Quantum free energy of scalar vibrations on the square-kagome lattice at T = 1/10

The infinite square-kagome lattice has sites A to F in each cell (r₁,r₂). The bonds are A–B, A–C, A–D, A–F(0,−1), B–C(1,0), B–E, B–F(0,−1), C–D, C–E(−1,0), D–E, D–F, E–F and their translates, where a bare letter means cell 0. Each site has one displacement u, with mass 1. Bonds have energy ½κ(u − u′)², with κ = 1 on every bond. With ħ and Boltzmann's constant 1, bound W, the excess of the quantum over the classical free energy per mode.

Bounds are rounded outwards (lower ones down, upper ones up), and the gaps between them come from the printed numbers.

W is the mean of g = T ln(sinh y/y), y = 5√x, over the eigenvalues x = ω² of D, the matrix of force constants. As a sum of T ln(1 + x/ν²) over Matsubara frequencies ν, g(x) has derivatives of alternating sign. The largest absolute row sum of D is 8, so x ≤ 8.

Summing the squares in a row of Dᵏ gives the diagonal of D²ᵏ.
At A, B, D and E, D²: 4² + 4×1² = 20; D⁴: 20² + 4×7² + 2² + 6×1² = 606; D⁶: 108² + 2×44² + 2×43² + 20² + 4×10² + 2×9² + 12×1² = 20208.
At C and F, D²: 4² + 4×1² = 20; D⁴: 20² + 4×7² + 8×1² = 604; D⁶: 108² + 4×43² + 4×10² + 4×9² + 2×2² + 8×1² = 19800; D⁸: 604² + 4×256² + 4×76² + 4×62² + 2×26² + 8×13² + 6×2² + 12×1² = 668180.

For k = 0, 1, …, the moments mₖ = ⟨xᵏ⟩ begin 1, 4, 20, 108, 1816/3, 3464, 20072, 117240. The means of (8 − x)xᵏ begin 4, 12, 52, 776/3, 4136/3, 7640.

A Gauss, Radau or Lobatto rule replaces the spectrum by a few weighted nodes with the same moments up to order K, fixing none, one or both ends of x's range as nodes. The others are the roots of a polynomial that is orthogonal under the weight which vanishes at those ends. The rule integrates a Hermite interpolant of g, whose remainder has one sign, so rules with a node at 0 give lower bounds and the others upper bounds.
K = 1: Lobatto gives (1/2) g(0) + (1/2) g(8), so W ≥ 0.539.
   Gauss gives g(4), so W ≤ 0.701.
K = 2: Radau gives (1/5) g(0) + (4/5) g(5), so W ≥ 0.645.
   Radau gives (4/5) g(3) + (1/5) g(8) ≈ 0.465 + 0.216, so W ≤ 0.681.
K = 3: Lobatto gives (2/13) g(0) + (108/143) g(13/3) + (1/11) g(8) ≈ 0 + 0.55681 + 0.09818, so W ≥ 0.654.
   Gauss, from the roots of x² − 7x + 8, gives 0.3787 g((7 − √17)/2) + 0.6213 g((7 + √17)/2) ≈ 0.1330 + 0.5362, so W ≤ 0.670.
K = 4: Radau, from the roots of 6x² − 49x + 83, gives (7/83) g(0) + 0.38038 g((49 − √409)/12) + 0.53528 g((49 + √409)/12) ≈ 0 + 0.19030 + 0.47266, so W ≥ 0.6629.
   Radau, from the roots of 12x² − 77x + 75, gives 0.32447 g((77 − √2329)/24) + 0.6447 g((77 + √2329)/24) + (7/227) g(8) ≈ 0.09990 + 0.53471 + 0.03330, so W ≤ 0.6680.
K = 5: Lobatto, from the roots of 45x² − 348x + 538, gives (79/1076) g(0) + 0.34987 g((58 − √674)/15) + 0.566453 g((58 + √674)/15) + (13/1268) g(8) ≈ 0 + 0.16183 + 0.49087 + 0.01107, so W ≥ 0.6637.
   Gauss, from the roots of 21x³ − 204x² + 518x − 260, gives 0.1877 g(0.6634) + 0.3321 g(3.177) + 0.48015 g(5.8736) ≈ 0.0371 + 0.2003 + 0.4288, so W ≤ 0.6662.
K = 6: Radau, from the roots of 195x³ − 2112x² + 6588x − 5426, gives (127/2713) g(0) + 0.2121583 g(1.301183) + 0.2864323 g(3.616589) + 0.4545978 g(5.912998) ≈ 0 + 0.0693596 + 0.1879945 + 0.4076454, so W ≥ 0.66499.
   Radau, from the roots of 1185x³ − 11076x² + 26436x − 11950, gives 0.1696 g(0.5876) + 0.3245 g(2.959) + 0.50328 g(5.8006) + 0.002608 g(8) ≈ 0.03045 + 0.18678 + 0.44594 + 0.00282, so W ≤ 0.66599.

Gaps are relative to the last row's midpoint, W ≈ 0.666, and some odd K are skipped.
K | W ≥ | W ≤ | gap/W
6 | 0.66499 | 0.66599 | 0.15%
7 | 0.66518 | 0.66573 | 0.083%
8 | 0.66543 | 0.66568 | 0.038%
10 | 0.665531 | 0.665602 | 0.011%
12 | 0.665553 | 0.665572 | 0.0029%
14 | 0.6655602 | 0.6655661 | 0.00089%
16 | 0.6655622 | 0.6655641 | 0.00029%
18 | 0.66556280 | 0.66556337 | 8.6×10⁻⁵%
These rules and 20 exact moments took 0.2 s. The Wigner–Kirkwood series begins 5/3 − 125/18 + 1250/21 − 709375/1134 ≈ −571.3, with growing terms. Over a range of T, K = 8 gives:
T | W ≥ | W ≤
2/5 | 0.343870 | 0.343871
1/5 | 0.515955 | 0.515965
1/10 | 0.66543 | 0.66568
1/20 | 0.77371 | 0.77470
1/40 | 0.8447 | 0.8466

Doubling the mass of every E changes the moments to 1, 11/3, 52/3, 269/3, 1454/3, …, and K = 18 then gives 0.62535528 ≤ W′ ≤ 0.62535597. The reduced isotopic partition-function ratio r per E has ln r = 6(W − W′)/T, so 2.412409 ≤ ln r ≤ 2.412486, where Bigeleisen and Mayer's first-order formula gives 8.33.